Ground-state bootstrap of two planar rotors with cosine coupling

The angles φⱼ have period 2π, and nⱼ = −i ∂/∂φⱼ has no cut-off. H = 0.5n₁² + n₂² + V, with
  V = −4 cos 2φ₁ + 2 cos(φ₁ − φ₂) − 4 cos 2φ₂.
Bound the ground energy E₀ on both sides.

Bounds are rounded outwards (lower ones down, upper ones up). Gaps and growth factors come from the printed numbers.

The ground state is invariant under (φ₁, φ₂) → (−φ₁, −φ₂) and (φ₁, φ₂) → (φ₁ + π, φ₂ + π). For an angle θ, write i[H, θ] = 2κm with [θ, m] = i, and V′ = i[m, V]. The stationarity of m sin tθ is the recursion 2κt⟨m cos tθ m⟩ = ⟨V′ sin tθ⟩ − ½κt³⟨cos tθ⟩. For instance, at t = 1:
  θ = 2φ₁: κ = 2, m = 0.5n₁, V′ = 4 sin 2φ₁ − sin(φ₁ − φ₂)
    ⟨m cos θ m⟩ = 0.5 − 0.25⟨cos 2φ₁⟩ − 0.125⟨cos(φ₁ + φ₂)⟩ − 0.5⟨cos 4φ₁⟩ + 0.125⟨cos(3φ₁ − φ₂)⟩
  θ = φ₁ − φ₂: κ = 1.5, m = (n₁ − 2n₂)/3, V′ = (8 sin 2φ₁ − 6 sin(φ₁ − φ₂) − 16 sin 2φ₂)/3
    ⟨m cos θ m⟩ = (−12 + 48⟨cos(φ₁ + φ₂)⟩ − 9⟨cos(φ₁ − φ₂)⟩ − 16⟨cos(3φ₁ − φ₂)⟩ + 12⟨cos(2φ₁ − 2φ₂)⟩ − 32⟨cos(φ₁ − 3φ₂)⟩)/36
  θ = 2φ₂: κ = 4, m = 0.5n₂, V′ = sin(φ₁ − φ₂) + 4 sin 2φ₂
    ⟨m cos θ m⟩ = (4 − ⟨cos(φ₁ + φ₂)⟩ − 4⟨cos 2φ₂⟩ + ⟨cos(φ₁ − 3φ₂)⟩ − 4⟨cos 4φ₂⟩)/16

For a real periodic F, H is the local energy ε = (H exp F)/exp F plus a positive form in the operators ∂ⱼ − ∂ⱼF. Take
  F = 0.9 cos 2φ₁ − 0.2 cos(φ₁ − φ₂) + 0.6 cos 2φ₂
  ∂₁F = −1.8 sin 2φ₁ + 0.2 sin(φ₁ − φ₂)
  ∂₂F = −0.2 sin(φ₁ − φ₂) − 1.2 sin 2φ₂
  ε = −1.56 − 2.2 cos 2φ₁ + 0.42 cos(φ₁ + φ₂) + 1.7 cos(φ₁ − φ₂) − 1.6 cos 2φ₂ + 0.81 cos 4φ₁ − 0.18 cos(3φ₁ − φ₂) + 0.03 cos(2φ₁ − 2φ₂) − 0.24 cos(φ₁ − 3φ₂) + 0.72 cos 4φ₂
A sum of squares proves ε ≥ −5.96, so E₀ ≥ −5.96. With more harmonics,
  F = 1.13 cos 2φ₁ − 0.03 cos(φ₁ + φ₂) − 0.24 cos(φ₁ − φ₂) + 0.73 cos 2φ₂ − 0.06 cos 4φ₁ − 0.04 cos 4φ₂
  ε = −2.413775 − 1.4724 cos 2φ₁ + 0.5766 cos(φ₁ + φ₂) + 1.7177 cos(φ₁ − φ₂) − 0.8428 cos 2φ₂ + 0.7969 cos 4φ₁ − 0.0627 cos(3φ₁ + φ₂) − 0.2748 cos(3φ₁ − φ₂) + 0.000675 cos(2φ₁ + 2φ₂) + 0.0432 cos(2φ₁ − 2φ₂) − 0.0822 cos(φ₁ + 3φ₂) − 0.3552 cos(φ₁ − 3φ₂) + 0.4258 cos 4φ₂ − 0.2712 cos 6φ₁ + 0.0036 cos(5φ₁ + φ₂) + 0.0288 cos(5φ₁ − φ₂) + 0.0048 cos(φ₁ + 5φ₂) + 0.0384 cos(φ₁ − 5φ₂) − 0.2336 cos 6φ₂ + 0.0144 cos 8φ₁ + 0.0128 cos 8φ₂
Now ε ≥ −5.54, so E₀ ≥ −5.54.

At level L, an operator O combines products of up to L of V's exponentials, and of up to L − 1 with one nⱼ. Every state has ⟨O†O⟩ ≥ 0, and the ground state is stationary and has ⟨O†[H, O]⟩ ≥ 0 too. The least and greatest ⟨H⟩ that they allow bound E₀, by exactly checked semidefinite duals. The gap is from the lower bound to the best trial energy, relative to the zero-point energy, E₀ − min V ≈ 4.73.

L | operators | lower, from ⟨O†O⟩ alone | lower | upper | gap | seconds
1 | 9 | −5.66 | −5.57 | none | 0.063 | 0.07
2 | 35 | −5.285 | −5.2763 | −1.56 | 8.2×10⁻⁴ | 0.4
3 | 85 | −5.2737 | −5.272502 | −1.99 | 1.5×10⁻⁵ | 8

Trial states give E₀ ≤ −5.2630 (a product state) and E₀ ≤ −5.272430 (all |nⱼ| ≤ 15). With constraints left out at level 2:

restriction | lower | distance from the best trial energy grows by
no exponential multiplies an nⱼ | −5.321 | ×13
only multiples of one term's angle | −5.285 | ×3.2
no product of two exponentials | −5.306 | ×8.7
no new operator uses 2φ₁ | −5.298 | ×6.6
no new operator uses φ₁ − φ₂ | −5.298 | ×6.6

The constraints bound other means too. The last two columns are uncertified.

mean of | certified at level 2, with ⟨H⟩ ≤ the trial energy | an optimum of ⟨O†O⟩ ≥ 0 at level 1 | product state
cos(φ₁ − φ₂) | [−0.8527, −0.8461] | −0.73 | −0.84
cos 2φ₁ | [0.7610, 0.7645] | 0.77 | 0.76
cos 2φ₂ | [0.6636, 0.6682] | 0.70 | 0.67
n₁² | [1.833, 1.864] | 1.47 | 1.86
n₁n₂ | [−0.105, −0.091] | 0.0023 | 0 within 10⁻⁴
n₂² | [1.208, 1.233] | 0.94 | 1.23

Second-order perturbation theory gives −7.33, which is provably too low. The harmonic approximation min V + ½Σω, with min V ≈ −10 and ω ≈ 4.19, 6.04, gives −4.885, which is provably too high.